Moment hierarchy for the spin-1/2 XXZ model on a modulated face-centred cubic lattice, J = (1, −0.6, −1, 1), Δ = 2

Spins 1/2 with Pauli matrices X, Y, Z sit on an infinite face-centred cubic lattice with a periodic pattern of couplings. Its 3D cell has two sites (A, B), and B(0,1,0) is B shifted by (0,1,0) cells. Each cell's twelve bonds form four symmetry classes:
class 1, J₁ = 1: A–B, A–B(0,1,0), A–B(−1,1,0) (making sheets)
class 2, J₂ = −0.6: B–B(1,0,0), B–B(0,1,0), B–B(1,−1,0) (making sheets)
class 3, J₃ = −1: A–B(0,0,1), A–B(1,0,1), A–B(0,1,1) (making sheets)
class 4, J₄ = 1: A–A(1,0,0), A–A(0,1,0), A–A(1,−1,0) (making sheets)
H = Σ J (XᵢXⱼ + YᵢYⱼ + Δ ZᵢZⱼ) counts each bond once, with Δ = 2. Bound the ground-state energy per site, e.

Bounds and proved ranges are rounded outwards (lower ends down, upper ends up). Gaps and percentages come from the printed numbers.

Let t₁, t₂, t₃, t₄ be the means of ⟨XX + YY⟩ over each class and z₁, z₂, z₃, z₄ those of ⟨ZZ⟩ over each class. Then e = 1.5 t₁ − 0.9 t₂ − 1.5 t₃ + 1.5 t₄ + 3z₁ − 1.8 z₂ − 3z₃ + 3z₄. Averaged over spin rotations about z, a bond has ⟨XX⟩ = ⟨YY⟩ = t/2. One bond splits into blocks with ZZ = −1 and 1, with levels −4, 0, 2 in classes 1 and 4; 0, 2.4, −1.2 in class 2; 0, 4, −2 in class 3. Term by term, e ≥ −3 × 4 − (3/2) × 1.2 − (3/2) × 2 = −16.8000.

Any state bounds e from above. These repeat a unit along the given cell vectors, perhaps with commuting or disjoint gates on top, so that interval arithmetic can evaluate them on the infinite lattice.
optimized unit | repeated by | e ≤
eight unentangled spins | (1,0,0) (1,−1,2) (1,−2,0) | −4.8787
eight spins with 48 commuting gates exp(−iθSᶻSᶻ), one a bond, in local axes | (1,0,0) (1,−1,2) (1,−2,0) | −5.0801
one 8-site cluster | (1,0,0) (1,−1,2) (1,−2,0) | −4.9730
one 8-site cluster joined by two 4-site gates | (1,0,0) (1,−1,2) (1,−2,0) | −5.0524

The matrix ⟨P†Q⟩ over any list of operators is positive semidefinite in every state. A ground state averaged over symmetries keeps its energy, so entries can be equated under translations and 6 point operations, and many vanish or coincide by spin symmetries and time reversal. Optimizing over the remaining entries, or moments, is a semidefinite program, whose dual certificate is verified in interval arithmetic. Lists are centred on A and B, with 1 included, and reach is the sum of an operator's sites' distances from the centre, in bonds. For example, with A, B, B(0,0,1), A(1,0,0) as sites 0 to 3, the matrix's real part includes
P \ Q | X₀ | X₁ | X₂ | iZ₀Y₂ | iZ₀Y₃
X₀ | 1 | (1/2)t₁ | (1/2)t₃ | (1/2)t₃ | (1/2)t₄
X₁ | (1/2)t₁ | 1 | ⟨X₁X₂⟩ | 0 | 0
X₂ | (1/2)t₃ | ⟨X₁X₂⟩ | 1 | −z₃ | 0
iZ₀Y₂ | (1/2)t₃ | 0 | −z₃ | 1 | ⟨Y₂Y₃⟩
iZ₀Y₃ | (1/2)t₄ | 0 | 0 | ⟨Y₂Y₃⟩ | 1

rung | operators added (how many at each centre) | moments | e ≥ | relative gap to −5.0801 | seconds
1 | X, Y, Z to reach 1 (39+39); H's own bond strings to reach 1 (36+36) | 32 | −5.9240 | 17% | <0.1
2 | X, Y, Z to reach 2 (165+165); H's own bond strings to reach 2 (108+108) | 732 | −5.8217 | 15% | 0.5
3 | other Pauli strings on bonds to reach 2 (216+216) | 1316 | −5.6361 | 11% | 1
4 | X, Y, Z to reach 3 (441+441) | 1560 | −5.5965 | 10% | 5

Starting from rung 3's −5.6361, each group of operators is either dropped or extended by one shell:
operators | e ≥ if dropped | next reach (how many) | moments | e ≥ if extended
X, Y, Z | −5.8216 | 3 (441+441) | 1560 | −5.5965
H's own bond strings | −5.7104 | not run | – | –
other Pauli strings on bonds | −5.8217 | not run | – | –

Rung 4 raises the −16.8000 found by hand to −5.5965, with a separate certificate that isn't printed. So −5.5965 ≤ e ≤ −5.0801, which is 0.2014 to 0.7178 below the unentangled state's −4.8787. Diagonalizing 14 sites with periods (2,0,1) (1,−1,−1) (1,−2,1) gives an uncertified −3.5346, which the upper bound rules out for the infinite lattice. Minimizing and maximizing a mean under rung 3 and e ≤ −5.0801 bounds it too.
symmetry-averaged mean | rung 4, uncertified | best trial state | proved range
t₁ | −0.232 | −0.195 | −0.688 to 0.181
t₂ | 0.039 | 0.010 | −0.136 to 0.458
t₃ | 0.044 | 0.006 | not run
t₄ | −0.335 | −0.114 | not run
z₁ | −0.553 | −0.774 | not run
z₂ | 0.925 | 0.964 | not run
z₃ | 0.547 | 0.764 | not run
z₄ | 0.107 | 0.584 | −0.334 to 0.922
XX on A–B(1,0,0) (2 steps) | 0.000 | not run | −0.311 to 0.349
XX on A–B(1,1,1) (2 steps) | 0.012 | not run | −0.330 to 0.308
XX on A–A(1,0,−1) (3 steps) | 0.010 | not run | −0.440 to 0.445
XX on A–B(2,0,0) (3 steps) | −0.027 | not run | not run

At other values of Δ, rung 3 and a state with commuting gates, its repeating unit and angles chosen afresh for each row, give these bounds, beside some of the rung's uncertified means:
Δ | e ≥ | e ≤ | relative gap | z₁ | z₂ | z₃ | z₄ | XX on A–B(1,0,0)
0.5 | −3.2192 | −2.7222 | 18% | −0.14 | −0.04 | −0.03 | −0.12 | −0.27
1 | −3.4988 | −2.8517 | 23% | −0.32 | 0.30 | 0.20 | −0.07 | −0.16
1.5 | −4.4969 | −3.9439 | 14% | −0.54 | 0.85 | 0.52 | 0.09 | −0.01
2.5 | −6.8017 | −6.2376 | 9.0% | −0.55 | 0.95 | 0.54 | 0.10 | 0.01
3 | −7.9784 | −7.4075 | 7.7% | −0.55 | 0.96 | 0.55 | 0.10 | 0.01
4 | −10.3477 | −9.7673 | 5.9% | −0.55 | 0.98 | 0.55 | 0.09 | 0.01